Freezing one spin at a time: a lower bound for a C₁₂H₈ hydrocarbon with one square, one pentagon and one hexagon in the Hubbard model

The molecule is C₁₂H₈, with the SMILES C=C1C=CC2=C1c1ccccc12. Its 12 carbons, numbered in that order, have one π orbital each, and the 14 bonds are 1–2–…–12, 2–6, 5–12 and 7–12. The Hamiltonian is H = −Σ tᵢⱼhᵢⱼ + U Σ nᵢ↑nᵢ↓, where hᵢⱼ = Σσ (c†ᵢσ cⱼσ + h.c.) hops along a bond. The hopping tᵢⱼ is 1.1 on 1–2 and 3–4, 0.9 on 2–3, 2–6 and 4–5, and 1 on the other bonds, with U = 6.

We bound E₀, the lowest energy of this finite lattice model with 12 π electrons, from below using only 12×12 matrices.

Bounds are rounded outwards (lower ones down, upper ones up), unless marked “about”. Gaps and percentages come from the printed numbers.

The Hückel levels are −2.536, −1.834, −1.319, −1.187, −0.886, −0.225, 0.151, 0.860, 1.074, 1.611, 1.821 and 2.469, so 12 free electrons close a shell below a gap of 0.376. Minimizing the one-body part and the interaction separately gives about −15.97. From above, the best determinant found, which breaks spin symmetry with |n↑ − n↓| up to 0.93, gives −4.193 and a Lanczos vector of spin 0 over 853,776 determinants gives E₀ ≤ −5.577, a correlation energy of 1.384.

Every multiplet has a state with six electrons of each spin. Write H = H↑ + H↓, where H↑ has the up spins' one-body terms and half of the interaction. The down electrons don't move in H↑ (a Falicov–Kimball model), so its minimum is found by freezing them on six atoms, raising those by 3, and filling the lowest six levels. H↓ has the same minimum. There are 924 patterns, and all were bounded in interval arithmetic in 0.07 s. These are the lowest eight and the highest two. A bond is cut if just one of its ends holds a frozen electron.

frozen on | equivalent patterns | bonds cut | moving electrons there | energy ≥
{1, 3, 5, 7, 9, 11} | 1 | 13 | 0.75 | −3.3970
{1, 4, 6, 8, 10, 12} | 1 | 13 | 0.75 | −3.3939
{1, 3, 6, 8, 10, 12} | 1 | 13 | 0.74 | −3.3770
{2, 4, 6, 8, 10, 12} | 1 | 13 | 0.73 | −3.3751
{2, 3, 5, 7, 9, 11} | 1 | 13 | 0.74 | −3.3720
{2, 4, 5, 7, 9, 11} | 1 | 13 | 0.73 | −3.3544
{1, 4, 5, 7, 9, 11} | 1 | 11 | 0.76 | −3.1393
{2, 3, 6, 8, 10, 12} | 1 | 11 | 0.74 | −3.1051
{7, 8, 9, 10, 11, 12} | 1 | 2 | 1.24 | −1.4042
{1, 2, 3, 4, 5, 12} | 1 | 4 | 0.95 | −1.3941

With {1, 3, 5, 7, 9, 11} frozen, the filled levels are −1.620, −0.966, −0.542, −0.388, −0.284 and 0.404, and the next is 3.014. No pattern cuts more than its 13 bonds. Before rounding, the filled levels add up to the table's first energy, so E₀ ≥ 2×(−3.3970) = −6.7940. That closes 88% of the distance from −15.97 to the upper bound and leaves 88% of the correlation energy.

Nothing yet makes the frozen and the moving electrons share one density, as the two spins do at Sᶻ = 0 in any multiplet. Adding Σ wᵢ(nᵢ↑ − nᵢ↓) to H↑ and subtracting it from H↓ leaves H unchanged, and keeps the halves mirror images. A moving electron now pays wᵢ and a frozen one −wᵢ. The table gives densities per spin and atom for the pattern above, each rounded on its own, and tuned values of w, with w₁ = 0.

atom | frozen | moving | trial state | w
1 | 1 | 0.09 | 0.50 | 0
2 | 0 | 0.86 | 0.50 | 0.01
3 | 1 | 0.13 | 0.50 | 0.15
4 | 0 | 0.88 | 0.50 | 0.14
5 | 1 | 0.14 | 0.50 | 0.2
6 | 0 | 0.89 | 0.50 | 0.11
7 | 1 | 0.14 | 0.50 | 0.09
8 | 0 | 0.88 | 0.50 | 0.13
9 | 1 | 0.12 | 0.50 | 0.12
10 | 0 | 0.88 | 0.50 | 0.15
11 | 1 | 0.12 | 0.50 | 0.14
12 | 0 | 0.86 | 0.50 | 0.17

lowest patterns now | bonds cut | filled levels' sum ≥ | Σw over the pattern | energy ≥
{2, 3, 5, 7, 9, 11} | 13 | −2.6781 | 0.71 | −3.3881
{2, 4, 6, 8, 10, 12} | 13 | −2.6781 | 0.71 | −3.3881
{1, 3, 5, 7, 9, 11} | 13 | −2.6829 | 0.7 | −3.3829
{1, 4, 6, 8, 10, 12} | 13 | −2.6783 | 0.7 | −3.3783
{1, 3, 6, 8, 10, 12} | 13 | −2.6637 | 0.71 | −3.3737
{2, 4, 5, 7, 9, 11} | 13 | −2.6583 | 0.7 | −3.3583

So E₀ ≥ 2×(−3.3881) = −6.7762, and the gap shrinks by 1%, to 87% of the correlation energy. For other U and electron numbers N the same steps give:

U | N | a lowest pattern at w = 0 | bonds cut | E₀ ≥ | with tuned w | E₀ ≤ (determinant)
−4 | 12 | {2, 3, 5, 7, 9, 11} | 13 | −32.638 | −32.598 | −30.054
0.5 | 12 | {1, 4, 6, 8, 10, 12} | 13 | −14.621 | −14.577 | −14.461
2 | 12 | {1, 4, 6, 8, 10, 12} | 13 | −11.475 | −11.419 | −10.047
4 | 12 | {1, 4, 6, 8, 10, 12} | 13 | −8.638 | −8.599 | −6.032
8 | 12 | {1, 3, 5, 7, 9, 11} | 13 | −5.545 | −5.540 | −3.193
16 | 12 | {1, 3, 5, 7, 9, 11} | 13 | −3.100 | −3.099 | −1.621
6 | 10 | {1, 3, 5, 6, 8} | 9 | −9.625 | −9.295 | −6.228
6 | 14 | {2, 4, 7, 9, 10, 11, 12} | 9 | 2.336 | 2.710 | 5.729